Energy bounds for the spin-½ transverse-field Ising chain with period-doubling bonds

An infinite chain has spins Sₙ of length ½ (ħ = 1). A bond of type A adds −0.5 SˣₙSˣₙ₊₁ to H, and one of type B adds −SˣₙSˣₙ₊₁. Each site adds −0.5 Sᶻₙ. The letters are those of the infinite word that A → AB, B → AA generates. Bound the ground-state energy per site, e.

Bounds are rounded outwards (lower ones down, upper ones up). Gaps come from the printed bounds.

The word begins ABAAABABABAAABAAABAAABAB. The letter counts transform by [[1, 2], [1, 0]], with leading eigenvalue 2, so A and B have frequencies 2/3 and 1/3. Counting longer words in the substituted ones gives theirs likewise. Share each term equally among the windows of three spins that hold it. H is the sum of the windows' operators, so e is at least the mean of their lowest levels.

bonds | frequency | operator | lowest level
AA | 1/3 | −0.25 Sˣ₁Sˣ₂ − 0.25 Sˣ₂Sˣ₃ − (1/6) Sᶻ₁ − (1/6) Sᶻ₂ − (1/6) Sᶻ₃ | −0.2733
AB | 1/3 | −0.25 Sˣ₁Sˣ₂ − 0.5 Sˣ₂Sˣ₃ − (1/6) Sᶻ₁ − (1/6) Sᶻ₂ − (1/6) Sᶻ₃ | −0.3051
BA | 1/3 | −0.5 Sˣ₁Sˣ₂ − 0.25 Sˣ₂Sˣ₃ − (1/6) Sᶻ₁ − (1/6) Sᶻ₂ − (1/6) Sᶻ₃ | −0.3051

So e ≥ −0.2945.

On four spins equal shares give −0.2907. Shares may depend on the word, if they still add up along the chain. These optimized and rounded ones do better:

bonds | frequency | operator | lowest level
AAA | 1/6 | −0.12 Sˣ₁Sˣ₂ − 0.26 Sˣ₂Sˣ₃ − 0.12 Sˣ₃Sˣ₄ − 0.24 Sᶻ₂ − 0.26 Sᶻ₃ | −0.2695
AAB | 1/6 | −0.12 Sˣ₁Sˣ₂ − 0.28 Sˣ₂Sˣ₃ − 0.28 Sˣ₃Sˣ₄ − 0.22 Sᶻ₂ − 0.24 Sᶻ₃ − 0.04 Sᶻ₄ | −0.2846
ABA | 1/3 | −0.1 Sˣ₁Sˣ₂ − 0.44 Sˣ₂Sˣ₃ − 0.1 Sˣ₃Sˣ₄ − 0.02 Sᶻ₁ − 0.22 Sᶻ₂ − 0.22 Sᶻ₃ − 0.02 Sᶻ₄ | −0.2730
BAA | 1/6 | −0.28 Sˣ₁Sˣ₂ − 0.28 Sˣ₂Sˣ₃ − 0.12 Sˣ₃Sˣ₄ − 0.04 Sᶻ₁ − 0.24 Sᶻ₂ − 0.24 Sᶻ₃ | −0.2934
BAB | 1/6 | −0.28 Sˣ₁Sˣ₂ − 0.3 Sˣ₂Sˣ₃ − 0.28 Sˣ₃Sˣ₄ − 0.04 Sᶻ₁ − 0.22 Sᶻ₂ − 0.22 Sᶻ₃ − 0.04 Sᶻ₄ | −0.3144

So e ≥ −0.2847.

From above, cut the chain into blocks in symmetrized ground states, so that cut bonds average to zero. For example, open blocks have ground energies −0.515 for A, −0.559 for B, −1.047 for AAA, −1.092 for AAB, −1.093 for ABA and −1.137 for BAB. Optimized cuts give e ≤ −0.2722 for blocks of up to 2 spins, −0.2767 for 4, −0.2782 for 6, −0.2792 for 8, −0.2795 for 10, −0.2798 for 12 and −0.2800 for 14. With up to six, the main blocks are BAAAB (33% of the spins), BABAB (17%) and AABAA (17%). After 10 substitutions A and B become blocks of 1024 and 1024 spins that tile the chain with the frequencies of A and B. On them, matrix-product states of bond dimension 16 have energies of at most −288.104 and −288.104, so the mean energy over the mean length gives e ≤ −0.28135.

In the optimized lower bounds below, each window may pass to the next any operator on their common spins, which can beat the shares printed above. A gap is the distance to −0.28135, as a fraction of |e| ≈ 0.28135.

spins | words | equal shares | gap | optimized | gap | time
3 | 3 | −0.2945 | 4.7% | −0.2878 | 2.3% | 0.08 s
4 | 5 | −0.2907 | 3.3% | −0.2840 | 0.94% | 0.2 s
5 | 6 | −0.2885 | 2.5% | −0.2824 | 0.37% | 0.3 s
6 | 8 | −0.2872 | 2.1% | −0.28189 | 0.19% | 2 s

Hence −0.28189 ≤ e ≤ −0.28135. The lower bound comes from the optimized windows of six spins in this table, by a separate certificate that is not printed.